Delsarte–Yudin bounds for 37 axes on ℝP³ with the double-Gaussian potential exp(−2.5r²) − 0.5 exp(−7.5r²)

N = 37 undirected axes in ℝ⁴ act as classical particles. Two at an angle θ have the distance r = sin θ. (As unit quaternions they are orientations of a rigid body, and θ is half the rotation angle.) The energy E sums exp(−2.5r²) − 0.5 exp(−7.5r²) over all 666 pairs, and E₀ is its minimum. Particles may coincide.

Bounds are rounded outwards (lower ones down, upper ones up). Gaps and the slack on the trial come from the printed bounds.

Write exp(−2.5r²) − 0.5 exp(−7.5r²) as f(t), with t = cos²θ. The zonal polynomials of ℝP³ are P₁ = (4t − 1)/3, P₂ = (16t² − 12t + 1)/5, P₃ = (64t³ − 80t² + 24t − 1)/7, P₄ = (256t⁴ − 448t³ + 240t² − 40t + 1)/9, P₅ = (1024t⁵ − 2304t⁴ + 1792t³ − 560t² + 60t − 1)/11, … By the addition theorem, each structure factor S_k = 1 + (2/37) Σ_pairs P_k(t) is a sum of squares. For h = Σ c_k P_k,
E = 684.5 c₀ − 18.5 h(1) + Σ_pairs (f − h) + 18.5 Σ_(k≥1) c_k S_k,
so E₀ ≥ 684.5 c₀ − 18.5 h(1) if h ≤ f and c₁, c₂, … ≥ 0. Numerically f = 0.178 + 0.359 P₁ + 0.107 P₂ − 0.0454 P₃ − 0.0547 P₄ − 0.0288 P₅ − 0.0109 P₆ + … The negative P₃ term rules out h = f.

Linear programs find h, and interval arithmetic proves h ≤ f. The dual optimum (uncertified) gives a particle w partners at each contact point t, and its first negative S_k shows the least degree worth trying next.
degree | t (w) with w ≥ 0.01 | f(t) | lower bound | next S_k ≤ −0.002 (k ≤ 20) | seconds
1 | 0.229 (36) | 0.144 | 95.92 | S₂ = −5.6 | 0.1
2 | 0.167 (33.3), 1 (2.7) | 0.124, 0.5 | 101.087 | – | 0.07

The best of 300 descents puts the particles on 11 sites, to within r = 0.02: 4 sites holding 4 and 7 sites holding 3. Pairs of sites lie at t = 0 (×3), 0.050 (×6), 0.145 (×6), 0.155 (×12), 0.184 (×12), 0.195 (×4), 0.306 (×12). Its S_k start 0.0046, 0.045, 7.3, 1.6, 3.1, 4.7. Its verified energy gives 101.087 ≤ E₀ ≤ 101.871. Random positions average 118.35, so the correlation energy (the amount that the upper bound saves) is 16.48. Relative to the correlation energy, the gap is 36% at degree 1 and 4.8% at 2.

A short certificate is exactly
h = 0.1611 + 0.283 P₁ + 0.055 P₂,
with h ≤ f proved on 9 subintervals. It has h(1) = 0.4991 against f(1) = 0.5, so E₀ ≥ 101.039. Its slack on the trial is 0.832. From unrounded values, the S_k supply 8.4% of that, including S₁ (2.9%) and S₂ (5.5%). The table shares out the rest, assigning the trial's pairs to the nearest local minimum of f − h.
t | P₁, P₂ | f | h | pairs | share of slack
0.167 | −0.111, −0.112 | 0.1237 | 0.1236 | 621 | 86.7%
1 | 1, 1 | 0.5000 | 0.4991 | 45 | 4.9%

The same h gives E₀ ≥ 0.08055N² − 0.24955N for every N.
N | lower | trial's sites × occupancy | upper
35 | 89.939 | 3×4 + 7×3 + 1×2 | 90.768
36 | 95.409 | 4×4 + 6×3 + 1×2 | 96.247
37 | 101.039 | 4×4 + 7×3 | 101.871
38 | 106.831 | 5×4 + 6×3 | 107.714
39 | 112.784 | 6×4 + 5×3 | 113.733

Must particles come close? If all pairs have r ≥ r₀, h ≤ f is only needed there, and degree 20 gives E ≥ 101.124 for r₀ = 0.02, E ≥ 101.316 for r₀ = 0.05 and E ≥ 102.010 for r₀ = 0.1. The last exceeds the upper bound, so every ground state has a pair with r < 0.1.